Two atoms in a one-dimensional trap with a point barrier

Atoms A and B of masses 1 and 2 move on a continuous line, each in a harmonic trap with ħ = ω = 1, at whose centre sits a fixed point barrier C. Pairs repel by gδ(x − x′), with g(AB) = 2, g(AC) = 2 and g(BC) = 10. E is the second level of even parity.

Bounds are rounded outwards (lower ones down, upper ones up). Gaps come from the printed numbers.

In mass-scaled coordinates this is a plane oscillator, where a pair of reduced mass μ makes a δ line of strength γ = g√μ: 2√(2/3) = 1.6330 for AB, 2√1 = 2.0000 for AC and 10√2 = 14.142 for BC. Each ordering fills a wedge of angle φ, with cos²φ = (2/3) × 1/1² = 2/3 (35.264°) for BAC, cos²φ = (2/3) × 2/2² = 1/3 (54.736°) for ABC and φ = 90° for ACB. Free levels are 1, 3, 3, 3, 5, 5, 5, 5, …, and hard cores on all three pairs give 1 + 180°/54.736° in ABC, so 3 ≤ E ≤ 4.289.

In the free states with (2, 0), (1, 1) and (0, 2) quanta along and across AB, √π V = 1.6330 × [[1, 0, 0], [0, 0, 0], [0, 0, 1/2]] + 2.0000 × [[1/2, 1/3, 1/3], [1/3, 2/3, 0], [1/3, 0, 1/3]] + 14.142 × [[1/3, 0, 1/3], [0, 2/3, −1/3], [1/3, −1/3, 1/2]] ≈ [[7.347, 0.667, 5.381], [0.667, 10.761, −4.714], [5.381, −4.714, 8.554]], with eigenvalues 1.054, 9.871 and 15.737, so first order estimates 3 + 1.054/√π = 3.595.

Weinstein weakens each line by letting it act on only n Hermite modes. With G their free resolvent, each negative eigenvalue of 1/γ + G(ε) is a level lifted above ε. Take ε = 3.09 and the mode exp(−x²/2), which leaves 2.59 for the motion across. On one line G = Γ(−1.045)/2Γ(−0.545) = −3.0607. Between lines √π G = Σⱼ C(2j, j) 4⁻ʲ cos²ʲφ/(2j + 1 − ε):
AB and AC: −1/2.09 − (1/3)/0.09 + (1/6)/1.91 + (5/54)/3.91 + (35/648)/5.91 + …, so the whole series gives G = −2.2871
AB and BC: −1/2.09 − (1/6)/0.09 + (1/24)/1.91 + (5/432)/3.91 + (35/10368)/5.91 + …, so G = −1.3003
AC and BC: −1/2.09, so G = −0.2699.
On AB, AC and BC, 1/γ + G = [[0.6124 − 3.0607, −2.2871, −1.3003], [−2.2871, 0.5000 − 3.0607, −0.2699], [−1.3003, −0.2699, 0.0707 − 3.0607]], with eigenvalues −5.33, −2.65 and −0.014. Of four free levels under 3.09, one can stay, so E ≥ 3.09. At 3.14, [[−1.318, −1.533, −0.921], [−1.533, −1.431, −0.264], [−0.921, −0.264, −1.860]] lifts two of four, too few.

Rayleigh–Ritz with polynomials in each wedge's polar coordinates gives upper bounds. Gaps are relative to the shift from 3, about 0.597.
n | trial functions | lower | upper | gap | time
1 | hard cores | 3.09 | 4.29 | 201% | 0.12 s
2 | 19 | 3.592 | 3.626 | 5.7% | 0.14 s
4 | 61 | 3.59603 | 3.59673 | 0.12% | 0.18 s
8 | 127 | 3.59652 | 3.59670 | 0.030% | 0.26 s
16 | 271 | 3.596648 | 3.596699 | 0.0085% | 0.58 s
32 | 433 | 3.596682 | 3.596699 | 0.0028% | 1.4 s
So 3.596682 ≤ E ≤ 3.596699. Eight modes give 3.000 without AB (whose trial ⟨V⟩ is 0.404), 3.467 without AC (whose trial ⟨V⟩ is 0.052) and 3.255 without BC (whose trial ⟨V⟩ is 0.029).

The same methods enclose the other low levels of this symmetry.
level | free | bounds (lower at n = 8) | all cores hard
lowest | 1 | [2.7046, 2.7058] | 1 + 180°/90.000° ≈ 3.000 in ACB
third | 3 | [4.41285, 4.41316] | 3 + 180°/90.000° ≈ 5.000 in ACB
fourth | 3 | [4.6535, 4.6569] | 1 + 360°/90.000° ≈ 5.000 in ACB
fifth | 5 | [5.159554, 5.159556] | 1 + 180°/35.264° ≈ 6.104 in BAC
sixth | 5 | [5.53774, 5.53828] | 3 + 180°/54.736° ≈ 6.289 in ABC

Scaling all couplings:
g(AB), g(AC), g(BC) | lower at n = 16 | upper
0.2, 0.2, 1 | 3.0591581 | 3.0591586
1, 1, 5 | 3.307354 | 3.307382
4, 4, 20 | 3.906992 | 3.907014
20, 20, 100 | 4.2137945 | 4.2137949